Lehmann's bounds on three ¹A₁ levels of BH₂⁵⁺ (isosceles triangle with apex angle 120°, R = 2 bohr)

Two electrons move in the continuum around fixed nuclei: H(1) and H(2) are each a distance R from B, at an angle of 120°, where R = 2. In atomic units Ĥ = h₁ + h₂ + 1/r₁₂, with h = −∇²/2 − 1/r_H(1) − 5/r_B − 1/r_H(2). Energies omit the nuclear repulsion, 2·5/2 + 1/3.464 ≈ 5.289. The point group is C2v, with H(1) at (0, 1.73, −0.71), B at (0, 0, 0.29) and H(2) at (0, −1.73, −0.71). In the sector ¹A₁ (totally symmetric), the levels are E₀ ≤ E₁ ≤ …, with each multiplet counted once. Enclose the lowest few together.

Energy bounds are rounded outwards (lower ones and ρ down, upper ones up), and certified gaps are rounded up. Heights above E₀ and their percentages come from the printed bounds.

The states of h below −1.87 are counted by the eigenvalues above 1 of its Birman–Schwinger kernel. Expanding that in 1518 Sturmians, with a bound on the rest, shows that eigenvalue number 15 is at most 0.937, so there are only 14: 7×a₁ + 3×b₂ + 3×b₁ + a₂. Gaussian orbitals |i⟩ approximate those, and 7×a₁ + 4×b₂ + 3×b₁ + a₂ more allow for correlation. Bounds on their residuals prove h ≥ Σ eᵢ|i⟩⟨i| − 1.87(1 − P), where P projects on all 29. These are the main ones used below, with their radius about the centre of charge, their mean inverse distance from each kind of centre (which shows where they sit) and their e:

orbital | √⟨r²⟩ | ⟨1/r_H(1)⟩ | ⟨1/r_B⟩ | e
1a₁ | 0.448 | 0.50 | 5.00 | −13.504
2a₁ | 1.13 | 0.60 | 1.21 | −4.288
3a₁ | 1.3 | 0.43 | 1.28 | −3.978
4a₁ | 2.0 | 0.79 | 0.67 | −2.691
5a₁ | 2.0 | 0.50 | 0.63 | −2.349
6a₁ | 2.2 | 0.40 | 0.61 | −2.162
7a₁ | 2.7 | 0.32 | 0.61 | −2.003

Without repulsion a configuration has its bare energy, the sum of its e. A state with an electron outside P is only known to lie above −13.504 − 1.87 = −15.374, a ceiling on every bound from these orbitals. Bazley's projection restores part of the repulsion: by Cauchy–Schwarz, 1/r₁₂ is at least the operator that is (Q r₁₂ Q)⁻¹ on a set Q of configurations and 0 elsewhere, so that replacement lowers every level.

Alone in Q, a configuration is lifted by 1/⟨r₁₂⟩, which is less than its true ⟨1/r₁₂⟩, while the others stay at their bare energies. The lowest few are:

sector | configuration | bare | ⟨r₁₂⟩ | bare + 1/⟨r₁₂⟩ | ⟨1/r₁₂⟩
¹A₁ | (1a₁)² | −13.504 − 13.504 = −27.008 | 0.4374 | −24.72 | 3.13
¹A₁ | 1a₁ 2a₁ | −13.504 − 4.288 = −17.792 | 1.171 | −16.94 | 1.19
¹A₁ | 1a₁ 3a₁ | −13.504 − 3.978 = −17.482 | 1.092 | −16.57 | 1.26
¹A₁ | 1a₁ 4a₁ | −13.504 − 2.691 = −16.195 | 1.992 | −15.69 | 0.658
¹A₁ | 1a₁ 5a₁ | −13.504 − 2.349 = −15.853 | 2.023 | −15.36 | 0.632
¹A₁ | 1a₁ 6a₁ | −13.504 − 2.162 = −15.666 | 2.058 | −15.18 | 0.603
¹A₁ | 1a₁ 7a₁ | −13.504 − 2.003 = −15.507 | 2.365 | −15.08 | 0.597

That projection supplies a ρ ≤ Eₙ. Take the lowest n Ritz functions ψ of K correlated Gaussians, with upper bounds λ and residuals r = (Ĥ − λ)ψ. If their matrix of (Ĥ − x)(Ĥ − ρ) has k negative eigenvalues, then at least k levels lie between x and ρ, so Eₙ₋ₖ > x. That is Lehmann's bound. Even with half its kinetic energy, h is certified to stay above −29. So with T the electrons' kinetic energy and any s > 0, Ĥ + c ≥ (T + s)/2 for c = 58 + s/2. Dividing the product by Ĥ + c gives a weighted bound, in which (ρ + c)μ takes the place of ‖r‖² when x is near λ, for a certified μ ≥ 2⟨r|(T + s)⁻¹|r⟩. For comparison, "one by one" estimates the gap from applying that to single functions from the top down, each taking as its ρ the better of the result for the level above and Bazley's bound on it.

¹A₁ has 14·15/2 (a₁⊗a₁) + 7·8/2 (b₂⊗b₂) + 6·7/2 (b₁⊗b₁) + 2·3/2 (a₂⊗a₂) = 157 configurations. With Q made from the lowest orbitals:

orbitals | size of Q | E₀ ≥ | E₁ ≥ | E₂ ≥ | E₃ ≥
1 | 1 | −24.722 | −17.792 | −17.482 | −16.195
2 | 3 | −24.687 | −17.482 | −16.919 | −16.195
3 | 4 | −24.685 | −17.482 | −16.917 | −16.195
4 | 5 | −24.683 | −17.482 | −16.915 | −16.195
6 | 10 | −24.654 | −16.919 | −16.525 | −16.195
9 | 20 | −24.640 | −16.886 | −16.519 | −15.666
14 | 41 | −24.627 | −16.875 | −16.486 | −15.649
21 | 92 | −24.548 | −16.831 | −16.431 | −15.600
29 | 157 | −24.232 | −16.771 | −16.365 | −15.573

Take n = 3, ρ = −15.573, s = 20 and c = 68. In brackets is each Ritz value's gap to its weighted lower bound, with both rounded outwards:

K | λ₀ | λ₁ | λ₂ | seconds
12 | −23.986 (5.741) | −16.576 (8.167) | −16.111 (5.996) | 0.7
24 | −24.020 (0.173) | −16.712 (2.264) | −16.308 (2.150) | 1.5
48 | −24.030 (0.020) | −16.738 (0.318) | −16.330 (0.484) | 3.6
96 | −24.0314 (0.0025) | −16.741 (0.036) | −16.334 (0.057) | 11
192 | −24.03163 (0.00019) | −16.7415 (0.0041) | −16.3352 (0.0088) | 41
384 | −24.031640 (0.000049) | −16.74155 (0.00081) | −16.3353 (0.0015) | 160

At K = 384, the certified gaps compare with the estimates from the matrix's diagonal alone:

level | ‖r‖²/(ρ − λ) | unweighted gap | μ(ρ + c)/(ρ − λ) | weighted gap | one by one
E₀ | 3.10/8.458640 ≈ 0.37 | 0.38 | 7.63×10⁻⁶·52.427/8.458640 ≈ 4.7×10⁻⁵ | 0.000049 | 5.4×10⁻⁵
E₁ | 3.50/1.16855 ≈ 3.0 | 4.1 | 1.78×10⁻⁵·52.427/1.16855 ≈ 0.00080 | 0.00081 | 0.0023
E₂ | 3.36/0.7623 ≈ 4.4 | 3.5 | 2.00×10⁻⁵·52.427/0.7623 ≈ 0.0014 | 0.0015 | 0.0014

level | leading configurations (uncertified) | best enclosure | height above E₀
E₀ | (1a₁)² 98% | [−24.031689, −24.031640] | —
E₁ | 1a₁ 2a₁ 91% | [−16.74236, −16.74155] | [7.289280, 7.290139] (±0.0059%)
E₂ | 1a₁ 3a₁ 92% | [−16.3368, −16.3353] | [7.694840, 7.696389] (±0.010%)